A correlation in the repulsive lattice gas on a two-dimensional net with coordination 5 and 6

The infinite net has sites A, B and C in each cell (x,y). The bonds are A–A(0,1), A–B, A–B(−1,0), A–C, A–C(−1,0), B–B(0,1), B–C, C–C(0,1) and their translates, where a bare letter means cell 0. Each site holds n = 0 or 1 particles. The Boltzmann weight has a factor (1/3)^(nᵢnⱼ) for each bond and 2^nᵢ for each site. Bound ⟨nᵢnⱼ⟩ on sites B and C, averaged over the lattice's symmetries, in any periodic Gibbs state.

Bounds are rounded outwards (lower ones down, upper ones up), and the gaps between them come from the printed numbers.

Averaging over lattice symmetries keeps a state Gibbs. In a Gibbs state any finite set of free sites has Boltzmann probabilities given its boundary (the Dobrushin–Lanford–Ruelle equations), but the boundary's distribution is unknown. So any quantity's average lies between its least and greatest conditional mean, and terms that average to zero by symmetry may be added to it first. The tables give these conditional means, with one boundary state for each distinct row of means, and in each ⟨X⟩ is the wanted average.

Let site 0 = B be free, with the boundary 1 = A, 2 = A(1,0), 3 = B(0,1), 4 = B(0,−1), 5 = C. Take X = n₀n₅, Y = (n₃ + n₄)/2, V = n₅ and W = n₀. By symmetry ⟨Y⟩ = ⟨V⟩ and ⟨W⟩ = ⟨V⟩.
boundary | odds 0:1 | X | Y | V | W | X + (1/9)(Y − V) + (5/22)(W − V)
00000 | 1:2 | 0 | 0 | 0 | 2/3 | 0.152
00001 | 3:2 | 2/5 | 0 | 1 | 2/5 | 151/990
00010 | 3:2 | 0 | 1/2 | 0 | 2/5 | 0.146
00011 | 9:2 | 2/11 | 1/2 | 1 | 2/11 | −0.060
00110 | 9:2 | 0 | 1 | 0 | 2/11 | 0.152
00111 | 27:2 | 2/29 | 1 | 1 | 2/29 | −0.143
01000 | 3:2 | 0 | 0 | 0 | 2/5 | 0.091
01001 | 9:2 | 2/11 | 0 | 1 | 2/11 | −0.115
01010 | 9:2 | 0 | 1/2 | 0 | 2/11 | 0.097
01011 | 27:2 | 2/29 | 1/2 | 1 | 2/29 | −0.198
01110 | 27:2 | 0 | 1 | 0 | 2/29 | 0.127
01111 | 81:2 | 2/83 | 1 | 1 | 2/83 | −0.198
11000 | 9:2 | 0 | 0 | 0 | 2/11 | 0.041
11001 | 27:2 | 2/29 | 0 | 1 | 2/29 | −0.254
11010 | 27:2 | 0 | 1/2 | 0 | 2/29 | 0.071
11011 | 81:2 | 2/83 | 1/2 | 1 | 2/83 | −0.253
11110 | 81:2 | 0 | 1 | 0 | 2/83 | 0.117
11111 | 243:2 | 2/245 | 1 | 1 | 2/245 | −0.217
X is least at 00000, 00010 and seven other rows, so ⟨X⟩ ≥ 0. X + (1/9)(Y − V) + (5/22)(W − V) is greatest at 00001, so ⟨X⟩ ≤ 151/990.

Let sites 0 = B and 1 = C be free, with the boundary 2 = A, 3 = A(1,0), 4 = B(0,1), 5 = B(0,−1), 6 = C(0,1), 7 = C(0,−1). Take X = n₀n₁, Y = (n₀ + n₁)/2, V = (n₄ + n₅ + n₆ + n₇)/4 and W = (n₄n₆ + n₅n₇)/2. By symmetry ⟨Y⟩ = ⟨V⟩ and ⟨X⟩ = ⟨W⟩.
boundary | odds 00:01:10:11 | X | Y | V | W | X − (1/36)(Y − V) + (1/76)(X − W) | X − (10/41)(Y − V) + (4/31)(X − W)
000000 | 3:6:6:4 | 4/19 | 10/19 | 0 | 0 | 0.199 | 0.10932
000001 | 9:6:18:4 | 4/37 | 16/37 | 1/4 | 0 | 0.104 | 0.078
000011 | 27:6:54:4 | 4/91 | 34/91 | 1/2 | 0 | 0.048 | 0.080
000101 | 27:18:18:4 | 4/67 | 22/67 | 1/2 | 1/2 | 0.059 | 0.045
000110 | 27:18:18:4 | 4/67 | 22/67 | 1/2 | 0 | 0.065 | 0.109
000111 | 81:18:54:4 | 4/157 | 40/157 | 3/4 | 1/2 | 0.033 | 0.085
001111 | 243:54:54:4 | 4/355 | 58/355 | 1 | 1 | 0.021 | 0.088
010000 | 27:18:18:4 | 4/67 | 22/67 | 0 | 0 | 0.051 | −0.013
010001 | 81:18:54:4 | 4/157 | 40/157 | 1/4 | 0 | 0.026 | 0.028
010011 | 243:18:162:4 | 4/427 | 94/427 | 1/2 | 0 | 0.017 | 0.079
010101 | 243:54:54:4 | 4/355 | 58/355 | 1/2 | 1/2 | 0.014 | 0.030
010110 | 243:54:54:4 | 4/355 | 58/355 | 1/2 | 0 | 0.021 | 0.095
010111 | 729:54:162:4 | 4/949 | 112/949 | 3/4 | 1/2 | 0.015 | 0.094
011111 | 2187:162:162:4 | 4/2515 | 0.066 | 1 | 1 | 0.014 | 0.101
110000 | 243:54:54:4 | 4/355 | 58/355 | 0 | 0 | 167/24282 | −0.027
110001 | 729:54:162:4 | 4/949 | 112/949 | 1/4 | 0 | 0.008 | 0.037
110011 | 2187:54:486:4 | 4/2731 | 0.100 | 1/2 | 0 | 0.013 | 0.099
110101 | 2187:162:162:4 | 4/2515 | 0.066 | 1/2 | 1/2 | 0.007 | 0.043
110110 | 2187:162:162:4 | 4/2515 | 0.066 | 1/2 | 0 | 0.014 | 0.108
110111 | 6561:162:486:4 | 4/7213 | 0.045 | 3/4 | 1/2 | 0.014 | 0.108
111111 | 19683:486:486:4 | 4/20659 | 0.024 | 1 | 1 | 0.014 | 0.109
X − (1/36)(Y − V) + (1/76)(X − W) is least at 110000, so ⟨X⟩ ≥ 167/24282. X − (10/41)(Y − V) + (4/31)(X − W) is greatest at 000000, so ⟨X⟩ ≤ 0.1094.

Using every such identity gives a linear program for the boundary states' probabilities. Each row below adds one set of free sites, which replaces any that it contains. Gaps are relative to |⟨nᵢnⱼ⟩|, which is 0.0720 at the last row's midpoint.
region added | unknowns | ⟨nᵢnⱼ⟩ ≥ | ⟨nᵢnⱼ⟩ ≤ | gap | time
each single site | 39 | 0.018 | 0.126 | 150% | 0.03 s
B, C | 42 | 0.044 | 0.109 | 90% | 0.03 s
B, B(0,1) | 130 | 0.051 | 0.099 | 67% | 0.07 s
B(−1,0), A | 269 | 0.053 | 0.093 | 56% | 0.2 s
B, C, B(0,1) | 320 | 0.056 | 0.084 | 39% | 0.3 s
B(−1,0), C(−1,0), A | 328 | 0.058 | 0.084 | 36% | 0.3 s
B, C, B(0,1), C(0,1) | 226 | 0.058 | 0.084 | 36% | 0.1 s
B(−1,−1), C(−1,−1), B(−1,0), C(−1,0), A | 576 | 0.063 | 0.079 | 22% | 1 s
B, C, B(0,1), C(0,1), B(0,2), C(0,2) | 780 | 0.065 | 0.079 | 19% | 3 s
B(−1,−1), C(−1,−1), B(−1,0), C(−1,0), A, B(−1,1), C(−1,1) | 624 | 0.065 | 0.079 | 19% | 3 s

In row 7, the range is [0.001, 0.127] from one region and its own symmetries alone, [0.039, 0.110] with identities between single sites and [0.057, 0.086] with those between pairs. With the weight (1/3)^(nᵢnⱼ) changed to w^(nᵢnⱼ), row 7 gives [0.015, 0.037] at w = 1/8, [0.028, 0.055] at w = 1/5, [0.110, 0.125] at w = 1/2 and [0.183, 0.189] at w = 2/3.